The curvature of the energy in N for hard-core bosons on a graph of six sites and ten bonds

The bonds ⟨ij⟩ are 1–2, 1–3, 2–3, 2–4, 2–5, 3–4, 3–5, 4–5, 4–6, 5–6. N bosons, at most one to a site, have H = Σ [V nᵢnⱼ − t(bᵢ†bⱼ + bⱼ†bᵢ)]. With E(N) the lowest eigenvalue, is G = E(N + 1) + E(N − 1) − 2E(N) positive?
  (a) N = 2; t = 3 on 1–2, 1–3, 4–6, 5–6 and 1 elsewhere; V = −2
  (b) N = 2; t = 1; V = 3

Bounds are rounded outwards (lower ones down, upper ones up). Percentages come from the rounded numbers as printed.

(a) Take N = 1. No off-diagonal element is positive, so by Perron–Frobenius some ground state is nonnegative and has every symmetry. Up to the site permutations (1 6)(2 4 3 5) and (2 3), the amplitudes (with their weights) are ψ₁ on 100000 (2), ψ₂ on 010000 (4). The weight w counts the configurations that share an amplitude. H is symmetric for the squared norm Σ wψ², and ⟨H⟩ = Σ wψ(Hψ)/Σ wψ². On the amplitudes, H acts as
  (Hψ)₁ = −6ψ₂
  (Hψ)₂ = −3ψ₁ − 3ψ₂
For any positive ψ, the lowest level is a weighted average of the entry-by-entry ratios Hψ/ψ, as the overlap of ψ with that nonnegative ground state shows. So the least ratio is a lower bound (Barta), while ⟨H⟩ is an upper bound. ψ = (1, 1) gives Hψ = (−6, −6), and the ratios are all equal, so E(1) = −6.

Take N = 2. The amplitudes (with their weights) are ψ₁ on 110000 (4), ψ₂ on 100100 (4), ψ₃ on 100001 (1), ψ₄ on 011000 (2), ψ₅ on 010100 (4). Now
  (Hψ)₁ = −3ψ₁ − 2ψ₂ − 3ψ₄
  (Hψ)₂ = −2ψ₁ − ψ₂ − 3ψ₃ − 6ψ₅
  (Hψ)₃ = −12ψ₂
  (Hψ)₄ = −6ψ₁ − 2ψ₄ − 4ψ₅
  (Hψ)₅ = −6ψ₂ − 2ψ₄ − 4ψ₅
ψ = (18, 35, 37, 27, 36) gives Hψ = (−205, −398, −420, −306, −408), with ratios of about −11.39, −11.37, −11.35, −11.33, −11.33. The least gives E(2) ≥ −205/18 ≥ −11.3889, and ⟨H⟩ = (−14760 − 55720 − 15540 − 16524 − 58752)/(1296 + 4900 + 1369 + 1458 + 5184) ≤ −11.3532.

Take N = 3. The amplitudes (with their weights) are ψ₁ on 111000 (2), ψ₂ on 110100 (8), ψ₃ on 110001 (4), ψ₄ on 100110 (2), ψ₅ on 011100 (4). Now
  (Hψ)₁ = −6ψ₁ − 4ψ₂
  (Hψ)₂ = −ψ₁ − 6ψ₂ − 3ψ₃ − ψ₄ − 3ψ₅
  (Hψ)₃ = −6ψ₂ − 5ψ₃ − 3ψ₄
  (Hψ)₄ = −4ψ₂ − 6ψ₃ − 2ψ₄ − 6ψ₅
  (Hψ)₅ = −6ψ₂ − 3ψ₄ − 9ψ₅
ψ = (10, 23, 23, 33, 36) gives Hψ = (−152, −358, −352, −512, −561), with ratios of about −15.2, −15.57, −15.30, −15.52, −15.58. The least gives E(3) ≥ −187/12 ≥ −15.5834, and ⟨H⟩ = (−3040 − 65872 − 32384 − 33792 − 80784)/(200 + 4232 + 2116 + 2178 + 5184) ≤ −15.5191.

Hence G ≥ −15.5834 − 6 − 2·(−11.3532) = 1.123 and G ≤ −15.5191 − 6 − 2·(−11.3889) = 1.2587, a range of 11% of the uncertified numerical value 1.186. So G > 0, and at any chemical potential μ strictly between −5.3532 and −4.2302, E − μN is lower at N = 2 than at 1 or 3.

(b) Take N = 1. Up to the site permutations (1 6)(2 4 3 5) and (2 3), the amplitudes (with their weights) are ψ₁ on 100000 (2), ψ₂ on 010000 (4). Now
  (Hψ)₁ = −2ψ₂
  (Hψ)₂ = −ψ₁ − 3ψ₂
ψ = (9, 16) gives Hψ = (−32, −57), with ratios of about −3.56, −3.56. The least gives E(1) ≥ −57/16 = −3.5625, and ⟨H⟩ = (−576 − 3648)/(162 + 1024) = −2112/593 ≤ −3.5615.

Take N = 2. The amplitudes (with their weights) are ψ₁ on 110000 (4), ψ₂ on 100100 (4), ψ₃ on 100001 (1), ψ₄ on 011000 (2), ψ₅ on 010100 (4). Now
  (Hψ)₁ = 2ψ₁ − 2ψ₂ − ψ₄
  (Hψ)₂ = −2ψ₁ − ψ₂ − ψ₃ − 2ψ₅
  (Hψ)₃ = −4ψ₂
  (Hψ)₄ = −2ψ₁ + 3ψ₄ − 4ψ₅
  (Hψ)₅ = −2ψ₂ − 2ψ₄ + ψ₅
ψ = (7, 17, 17, 8, 10) gives Hψ = (−28, −68, −68, −30, −40), with ratios −4, −4, −4, −3.75, −4. The least gives E(2) ≥ −4, and ⟨H⟩ = (−784 − 4624 − 1156 − 480 − 1600)/(196 + 1156 + 289 + 128 + 400) = −8644/2169 ≤ −3.9852.

Take N = 3. The amplitudes (with their weights) are ψ₁ on 111000 (2), ψ₂ on 110100 (8), ψ₃ on 110001 (4), ψ₄ on 100110 (2), ψ₅ on 011100 (4). Now
  (Hψ)₁ = 9ψ₁ − 4ψ₂
  (Hψ)₂ = −ψ₁ + 4ψ₂ − ψ₃ − ψ₄ − ψ₅
  (Hψ)₃ = −2ψ₂ − ψ₄
  (Hψ)₄ = −4ψ₂ − 2ψ₃ + 3ψ₄ − 2ψ₅
  (Hψ)₅ = −2ψ₂ − ψ₄ + 6ψ₅
ψ = (6, 16, 40, 35, 9) gives Hψ = (−10, −26, −67, −57, −13), with ratios of about −1.67, −1.625, −1.675, −1.63, −1.44. The least gives E(3) ≥ −1.675, and ⟨H⟩ = (−120 − 3328 − 10720 − 3990 − 468)/(72 + 2048 + 6400 + 2450 + 324) = −9313/5647 ≤ −1.6491.

Hence G ≥ −1.675 − 3.5625 − 2·(−3.9852) = 2.7329 and G ≤ −1.6491 − 3.5615 − 2·(−4) = 2.7894, a range of 2.0% of the numerical value 2.761. So G > 0, and at any chemical potential μ strictly between −0.4227 and 2.3102, E − μN is lower at N = 2 than at 1 or 3.